A spin-4 Bose gas with collision energies 6, 1, 0, 1, 6: bounds for all particle numbers

N bosons of spin f = 4 share one spatial mode, so each has 9 states. With n_F the number of pairs of total spin F = 0, 2, 4, 6, 8,
H = 6 n₀ + n₂ + n₆ + 6 n₈.
Bound the ground-state energy E_N for every N, and the energy per pair e = lim 2E_N/N².

Bounds are rounded outwards (lower ones down, upper ones up). Pair fractions are rounded to sum to 1.

The energy per pair is linear in the fractions x_F of pairs with each F, and any condensate bounds it from above. In one Zeeman state the x_F are squared Clebsch–Gordan coefficients, and the energies are about 6 for |4⟩, 3.667 for |3⟩, 2.839 for |2⟩, 2.778 for |1⟩ and 3.297 for |0⟩. The lowest has x = (0, 50/231, 180/1001, 7/33, 56/143). Among all superpositions of two Zeeman states, the following have the two lowest interior minima. The state √p |4⟩ + √(1 − p) |−2⟩ has 6 p² + (406/143) (1 − p)² + (116/143) p(1 − p), which is 86246/41041 ≤ 2.102 at p = 87/287. The state √p |3⟩ + √(1 − p) |−2⟩ has (11/3) p² + (406/143) (1 − p)² + (322/143) p(1 − p), which is 22435/10439 ≤ 2.150 at p = 147/365. Varying all 9 amplitudes gives e ≤ 2.081, with x ≈ (0, 0.0462, 0.4262, 0.2263, 0.3013).

For k = 1, …, 8, the rank-k multipole's square, N + 2 Σ R_k(F) n_F with the 6j symbol R_k(F) = 9{4 4 F; 4 4 k}, isn't negative. So G_k = Σ R_k(F) x_F ≥ −1/(N − 1), which tends to 0. Minimizing over the x_F under such conditions bounds e from below. Start from e ≥ 0 at x₄ = 1, and each time impose the violated one that gains most. Bounds come from the unrounded minima.
1. G₁ = (−20 x₀ − 17 x₂ − 10 x₄ + x₆ + 16 x₈)/20 is −0.5 there. Imposing G₁ ≥ 0 gives e ≥ 0.909, at x₄ = 1/11 and x₆ = 10/11. In its place, G₅ (which was −0.29) would give 0.401, G₄ (which was −0.23) would give 0.393 and G₂ (which was −0.15) would give 0.206.
2. G₂ = (1540 x₀ + 883 x₂ − 230 x₄ − 791 x₆ + 784 x₈)/1540 is −37/77 there. Imposing G₂ ≥ 0 gives e ≥ 2.059, at x₄ = 224/429, x₆ = 16/99 and x₈ = 37/117. In its place, G₃ (which was −0.097) would give 1.188.
3. G₅ = (−572 x₀ + 247 x₂ − 166 x₄ + 241 x₆ + 16 x₈)/572 is −0.0746 there. Imposing G₅ ≥ 0 gives e ≥ 2.080, at x₂ ≈ 0.046, x₄ ≈ 0.426, x₆ ≈ 0.226 and x₈ ≈ 0.302. In its place, G₄ (which was −0.033) would give 2.077.
All 8 now hold. As Σ x_F = 1,
6 x₀ + x₂ + x₆ + 6 x₈ = 18742/9009 + (740/231) G₁ + (310/117) G₂ + (2/7) G₅ + (4764/1001) x₀,
so for every N, (18742/9009) N(N − 1) − (55304/9009) N ≤ 2E_N ≤ 2.081 N(N − 1).

Before rounding, the two sides agree within 10⁻⁵, so no condensate beats the best one found by more than that, while the mean over all pair states is 14/5. Unrounded, the best condensate has G₁ ≈ 0, G₂ ≈ 0, G₃ ≈ 0.23, G₄ ≈ 0.0047, G₅ ≈ 0, G₆ ≈ 0.18, G₇ ≈ 0.19, G₈ ≈ 0.067.

At finite N, the bounds on E_N are:
N | ≥ (same certificate) | ≥ (linear program at this N) | ≤ (diagonalization) | ≤ (condensate)
6 | 12.7 | 13.4 | 18.3 | 31.3
8 | 33.6 | 34.4 | 40.0 | 58.3
9 | 47.2 | 48.0 | 55.3 | 75.0
12 | 100.4 | 101.1 | 109.9 | 137.4
16 | 200.5 | 200.7 | 213.9 | 249.8